Barta's bound for the XY model on a 12-site fragment of the square lattice

For 12 spins 1/2, H = Σ (SᵢˣSⱼˣ + SᵢʸSⱼʸ) over 15 bonds: 1–2, 2–3, 2–8, 3–4, 3–9, 4–5, 4–10, 5–6, 5–11, 6–7, 6–12, 8–9, 9–10, 10–11, 11–12. Bound the lowest energy E with total Sᶻ = 0, and the step from E to the lowest energy with Sᶻ = 1.

Bounds are rounded outwards (lower ones down, upper ones up) unless marked “about”. Errors and the step's range come from the printed bounds.

Rotating the sublattice {2,4,6,9,11} by π about z (Marshall) makes every exchange element −1/2, so E ≥ min Hψ/ψ for any ψ > 0 on the 924 configurations with 6 spins down. If a counts antiparallel bonds, ψ = 1 has Hψ/ψ = −0.5a. As a is at most 14 and averages 15×2×6×6/(12×11) = 90/11, −7 ≤ E ≤ −4.090.

Take ψ = tᵃ with t = 1.12. Exchanging an antiparallel bond's spins adds −½t^(the change in a) to the diagonal energy. The worst configuration at each a:
a | configurations | down spins of the worst | Hψ/ψ
14 | 4 | {1,2,4,6,9,11} | −½(t⁻¹ + 2t⁻² + 3t⁻³ + 8t⁻⁴) ≥ −4.854
13 | 12 | {1,3,4,6,8,11} | −½(2 + t⁻¹ + 5t⁻² + 3t⁻³ + 2t⁻⁴) ≥ −5.143
12 | 14 | {1,3,4,6,9,11} | −½(t² + t + 1 + 4t⁻² + 2t⁻³ + 3t⁻⁴) ≥ −4.947
11 | 56 | {1,3,5,7,8,11} | −½(t² + t + 3 + t⁻¹ + 3t⁻² + t⁻³ + t⁻⁴) ≥ −5.004
10 | 118 | {1,3,5,7,9,11} | −½(2t + 8) ≥ −5.120
9 | 192 | {1,4,5,6,8,9} | −½(t⁴ + 2t + 6) ≥ −4.907
8 | 188 | {1,3,4,5,6,9} | −½(t⁴ + 2t² + 2t + 3) ≥ −4.662
7 | 192 | {2…6,8} | −½(2t⁴ + 2t² + 2t + 1) ≥ −4.448
6 | 90 | {1…6} | −½(3t⁴ + t³ + t + 1) ≥ −4.123
5 | 44 | {1,2,5,6,7,8} | −½(t⁴ + 2t³ + 2t²) ≥ −3.447
4 | 6 | {3,4,5,9,10,11} | −½(2t⁴ + 2t³) ≥ −2.979
3 | 8 | {1,2,3,7,8,9} | −½(2t⁴ + t²) ≥ −2.201
So E ≥ −5.143. Raising t worsens the row a = 10, and lowering it a = 13. Numerically, those values of a hold 24% and 6.3% of the true state's weight.

For comparison, a star of d bonds with Sᶻ = m has its lowest level at −Δ/4 − ½√((d+1)²/4 + (Δ² − 1)m²) if |m| ≤ (d − 1)/2, where Δ = 0 is the zz coupling. Its polarized states, at Δd/4, lie higher. H is the sum of the stars of 3 bonds around {2,4,6,9,11}, with the minima −4/4, so E ≥ −5×1 = −5.

The eigenvector certifies −4.51704 ≤ E ≤ −4.51703. Barta's and Rayleigh's bounds, each optimized, with parameters counted after symmetry and errors relative to that upper end:
  tᵃ (1 parameter): −5.123 (13%) and −4.414 (2.3%)
  a factor per bond (8 parameters): −5.004 (11%) and −4.445 (1.6%)
  + pairs at distance 2 (18 parameters): −4.682 (3.7%) and −4.501 (0.35%)
  + all pairs (29 parameters, 0.1 s): −4.601 (1.9%) and −4.5129 (0.091%)
Rayleigh's best t is about 1.199, and at its unrounded value Barta's bound is about −5.2.

With 5 spins down, such functions give [−4.52, −4.4219]. So by them alone the step lies between −4.52 + 4.5129 = −0.0071 and −4.4219 + 4.601 = 0.1791, which doesn't even show its sign. That sector's eigenvector certifies [−4.42559, −4.42558], and the two eigenvectors narrow the difference to [0.09144, 0.09146].